Local energies for the transverse-field Ising model on a triangular prism

The bonds ⟨ij⟩ are 1–2, 1–3, 1–4, 2–3, 2–5, 3–6, 4–5, 4–6, 5–6. With Pauli matrices, H = Σ J ZᵢZⱼ − Σ h Xᵢ. Enclose the lowest eigenvalue E₀ for
  (a) J = 1 on 1–4, 2–5, 3–6 and 2 elsewhere; h = 3
  (b) J = −3 on 1–4, 2–5, 3–6 and 2 elsewhere; h = 2
  (c) J = −1; h = 4

Bounds are rounded outwards (lower ones down, upper ones up). Percentages come from the rounded numbers as printed.

(a) No off-diagonal element is positive, so by Perron–Frobenius some ground state is nonnegative and has every symmetry. Up to the site permutations (1 5 3 4 2 6) and (1 2)(4 5), and flipping all spins, the amplitudes (with their weights) are ψ₁ on ↑↑↑↑↑↑ (2), ψ₂ on ↓↑↑↑↑↑ (12), ψ₃ on ↓↓↑↑↑↑ (12), ψ₄ on ↓↑↑↓↑↑ (6), ψ₅ on ↓↑↑↑↓↑ (12), ψ₆ on ↓↓↓↑↑↑ (2), ψ₇ on ↓↓↑↓↑↑ (12), ψ₈ on ↓↓↑↑↑↓ (6). The weight w counts the configurations that share an amplitude. H is symmetric for the squared norm Σ wψ², and ⟨H⟩ = Σ wψ(Hψ)/Σ wψ². On the amplitudes, H acts as
  (Hψ)₁ = 15ψ₁ − 18ψ₂
  (Hψ)₂ = −3ψ₁ + 5ψ₂ − 6ψ₃ − 3ψ₄ − 6ψ₅
  (Hψ)₃ = −6ψ₂ + 3ψ₃ − 3ψ₆ − 6ψ₇ − 3ψ₈
  (Hψ)₄ = −6ψ₂ − ψ₄ − 12ψ₇
  (Hψ)₅ = −6ψ₂ − 5ψ₅ − 6ψ₇ − 6ψ₈
  (Hψ)₆ = −18ψ₃ + 9ψ₆
  (Hψ)₇ = −6ψ₃ − 6ψ₄ − 6ψ₅ − 3ψ₇
  (Hψ)₈ = −6ψ₃ − 12ψ₅ − 7ψ₈
The row sums are −3, −13, −15, −19, −23, −9, −21, −25, so E₀ ≥ −25 (Gershgorin).

For any positive ψ, the lowest level is a weighted average of the entry-by-entry ratios Hψ/ψ, as the overlap of ψ with that nonnegative ground state shows. So the least ratio is a lower bound (Barta), while ⟨H⟩ is an upper bound. ψ = (2, 3, 3, 4, 5, 2, 4, 6) gives Hψ = (−24, −51, −57, −70, −103, −36, −84, −120), with ratios −12, −17, −19, −17.5, −20.6, −18, −21, −20. The least gives E₀ ≥ −21, and ⟨H⟩ = (−96 − 1836 − 2052 − 1680 − 6180 − 144 − 4032 − 4320)/(8 + 108 + 108 + 96 + 300 + 8 + 192 + 216) = −5085/259 ≤ −19.6332.

ψ = (5, 8, 9, 11, 16, 6, 13, 19) gives Hψ = (−69, −158, −174, −215, −320, −108, −255, −379), with ratios of about −13.8, −19.75, −19.33, −19.55, −20, −18, −19.62, −19.95. The least gives E₀ ≥ −20, and ⟨H⟩ = (−690 − 15168 − 18792 − 14190 − 61440 − 1296 − 39780 − 43206)/(50 + 768 + 972 + 726 + 3072 + 72 + 2028 + 2166) ≤ −19.7444.

Hence −20 ≤ E₀ ≤ −19.7444, a gap of 2.0% of the trial energy's depth below the best unsymmetrized configuration (at −7). Numerically (uncertified) E₀ ≈ −19.7558, so the lower bound has 96% of the slack.

(b) Now
  (Hψ)₁ = 3ψ₁ − 12ψ₂
  (Hψ)₂ = −2ψ₁ + ψ₂ − 4ψ₃ − 2ψ₄ − 4ψ₅
  (Hψ)₃ = −4ψ₂ + 7ψ₃ − 2ψ₆ − 4ψ₇ − 2ψ₈
  (Hψ)₄ = −4ψ₂ − 13ψ₄ − 8ψ₇
  (Hψ)₅ = −4ψ₂ − ψ₅ − 4ψ₇ − 4ψ₈
  (Hψ)₆ = −12ψ₃ + 21ψ₆
  (Hψ)₇ = −4ψ₃ − 4ψ₄ − 4ψ₅ − 7ψ₇
  (Hψ)₈ = −4ψ₃ − 8ψ₅ + 5ψ₈
The row sums are −9, −11, −5, −25, −13, 9, −19, −7, so E₀ ≥ −25.

ψ = (1, 1, 1, 4, 1, 1, 2, 1) gives Hψ = (−9, −17, −9, −72, −17, 9, −38, −7), with ratios −9, −17, −9, −18, −17, 9, −19, −7. The least gives E₀ ≥ −19, and ⟨H⟩ = (−18 − 204 − 108 − 1728 − 204 + 18 − 912 − 42)/(2 + 12 + 12 + 96 + 12 + 2 + 48 + 6) = −1599/95 ≤ −16.8315.

ψ = (3, 4, 3, 20, 4, 1, 10, 2) gives Hψ = (−39, −70, −41, −356, −68, −15, −178, −34), with ratios of about −13, −17.5, −13.67, −17.8, −17, −15, −17.8, −17. The least gives E₀ ≥ −89/5 = −17.8, and ⟨H⟩ = (−234 − 3360 − 1476 − 42720 − 3264 − 30 − 21360 − 408)/(18 + 192 + 108 + 2400 + 192 + 2 + 1200 + 24) ≤ −17.6141.

Hence −17.8 ≤ E₀ ≤ −17.6141, a gap of 4.0% of the trial energy's depth below the best unsymmetrized configuration (at −13). Numerically E₀ ≈ −17.6445, so the lower bound has 84% of the slack.

(c) Now
  (Hψ)₁ = −9ψ₁ − 24ψ₂
  (Hψ)₂ = −4ψ₁ − 3ψ₂ − 8ψ₃ − 4ψ₄ − 8ψ₅
  (Hψ)₃ = −8ψ₂ − ψ₃ − 4ψ₆ − 8ψ₇ − 4ψ₈
  (Hψ)₄ = −8ψ₂ − ψ₄ − 16ψ₇
  (Hψ)₅ = −8ψ₂ + 3ψ₅ − 8ψ₇ − 8ψ₈
  (Hψ)₆ = −24ψ₃ − 3ψ₆
  (Hψ)₇ = −8ψ₃ − 8ψ₄ − 8ψ₅ + ψ₇
  (Hψ)₈ = −8ψ₃ − 16ψ₅ + 5ψ₈
The row sums are −33, −27, −25, −25, −21, −27, −23, −19, so E₀ ≥ −33.

ψ = (6, 4, 4, 4, 3, 4, 4, 3) gives Hψ = (−150, −108, −96, −100, −79, −108, −84, −65), with ratios of about −25, −27, −24, −25, −26.33, −27, −21, −21.67. The least gives E₀ ≥ −27, and ⟨H⟩ = (−1800 − 5184 − 4608 − 2400 − 2844 − 864 − 4032 − 1170)/(72 + 192 + 192 + 96 + 108 + 32 + 192 + 54) ≤ −24.4157.

ψ = (18, 12, 10, 10, 8, 11, 9, 7) gives Hψ = (−450, −292, −250, −250, −200, −273, −215, −173), with ratios of about −25, −24.33, −25, −25, −25, −24.82, −23.89, −24.71. The least gives E₀ ≥ −25, and ⟨H⟩ = (−16200 − 42048 − 30000 − 15000 − 19200 − 6006 − 23220 − 7266)/(648 + 1728 + 1200 + 600 + 768 + 242 + 972 + 294) ≤ −24.6342.

Hence −25 ≤ E₀ ≤ −24.6342, a gap of 2.3% of the trial energy's depth below the best unsymmetrized configuration (at −9). Numerically E₀ ≈ −24.6391, so the lower bound has 99% of the slack.